How low can the lattice energy of rigid-ion NaVS₃ be, over all crystal structures?

Ions are modelled as classical hard spheres with central point charges: Na⁺ of radius 1 Å, V⁵⁺ of radius 0.45 Å and S²⁻ of radius 1.85 Å. Two ions that don't overlap have the energy Z_i Z_j/r, with r in Å, so the unit is e²/(4πε₀ Å), about 14.4 eV. The radii only define a model, which needn't reproduce a real compound. Bound E₀, the infimum of the Ewald energy per formula unit over all periodic arrangements with the composition NaVS₃, at any density and with any cell.

Bounds are rounded outwards (lower ones down, upper ones up). Gaps come from the printed bounds.

Onsager spreads each charge over its ion's surface. By Newton's theorem no pair energy changes, and the total with the self-energies Z²/(2R) is a nonnegative field energy. So E₀ ≥ −(1/1 + 25/0.45 + 12/1.85)/2 ≈ −(1 + 55.5556 + 6.4865)/2 ≥ −31.6. Shells of like sign may overlap, since that only lowers their repulsion. So the cations' shells can grow by δ if the anions' shrink by δ. The best δ solves 1/(1 + δ)² + 25/(0.45 + δ)² = 12/(1.85 − δ)², and δ = 0.91 gives E₀ ≥ −(1/1.91 + 25/1.36 + 12/0.94)/2 ≈ −(0.5236 + 18.3824 + 12.766)/2 ≥ −15.84.

The contact distances are Na–Na 2, Na–V 1.45, Na–S 2.85, V–V 0.9, V–S 2.3, S–S 3.7, and the radius ratios are 0.54 and 0.24. Each structure type (or its antitype) below has its free parameters tuned within a range and is shrunk until ions touch. Only the nearest shells are listed.
type | S around Na | S around V | touching, to 0.5% | volume (Å³) | E, at most
tilted perovskite (c/a = 2.58) | 3 at 2.86, 6 at 3.70 | 6 at 2.62, 6 at 5.19 | Na–S, S–S | 130 | −11.25
cubic perovskite | 12 at 3.70, 24 at 6.41 | 6 at 2.62, 24 at 5.85 | S–S | 143 | −11.18
ilmenite (c/a = 3.19) | 3 at 2.85, 3 at 3.01 | 3 at 2.30, 3 at 3.11 | Na–S, V–S, S–S | 129 | −11.16
BaNiO₃ (c/a = 0.7) | 6 at 4.27, 6 at 4.42 | 6 at 2.63, 6 at 5.09 | S–S | 207 | −9.94
The first is R-3c (hexagonal axes) with a = 7.036 and c/a = 2.577, Na at (0, 0, 1/4), V at (0, 0, 0), S at (0.406, 0, 1/4).
The tilted perovskite type lies 4.59 above the better smearing bound. No shells overlap in it, so all of that is field energy.

More generally, replace each pair energy by a smooth h_ij(r) that is no larger beyond contact. If the matrix of Fourier transforms ĥ_ij(k) is positive semidefinite, the sum of h over all pairs and self-pairs is a sum of squares over k, so E₀ ≥ −[h_NaNa(0) + h_VV(0) + 3h_SS(0)]/2. A semidefinite program takes h_ij as a Gaussian-smoothed pair energy plus a polynomial in r² times a Gaussian, and interval arithmetic verifies it. Its dual is the relaxed optimum, a set of neighbour shells (uncertified, and counted only above 0.02 neighbours) that no crystal need have. Gaps are relative to the best lattice energy found.
method | S touching Na | S touching V | h_NaNa(0), h_VV(0), h_SS(0) | lower bound | gap | seconds (per Gaussian width)
ionic radii | – | – | 1.000, 55.556, 2.162 | −31.6 | 181% | –
shifted radii | – | – | 0.524, 18.382, 4.255 | −15.84 | 41% | –
degree 3 | 1.04 | 6.11 | 0.392, 12.483, 4.283 | −12.87 | 14% | 0.2
degree 7 | 1.11 | 5.69 | 0.402, 12.834, 3.978 | −12.59 | 12% | 0.8
degree 15 | 1.1 | 5.63 | 0.400, 12.768, 3.982 | −12.56 | 12% | 2.1
degree 23 | 1.1 | 5.63 | 0.399, 12.766, 3.982 | −12.56 | 12% | 3.4
So −12.56 ≤ E₀ ≤ −11.25.

nearest shells | relaxed optimum | tilted perovskite type
Na around Na | 0.39 at 5.55, 7.08 at 6.82 | 6 at 5.06, 6 at 7.04
V around Na | 1.31 at 5.04, 1.11 at 8.17 | 6 at 4.33, 2 at 4.53
S around Na | 1.1 at 2.85, 4.2 at 5.54 | 3 at 2.86, 6 at 3.70
V around V | 7.42 at 4.53, 7.17 at 5.64 | 6 at 5.06, 6 at 7.04
S around V | 5.63 at 2.30, 26.4 at 5.00 | 6 at 2.62, 6 at 5.19
S around S | 12.2 at 3.70, 15 at 5.74 | 8 at 3.70, 2 at 4.25
Without the hard cores between like charges, the bound falls to −14.19, and the optimum has S–S pairs at 2.49.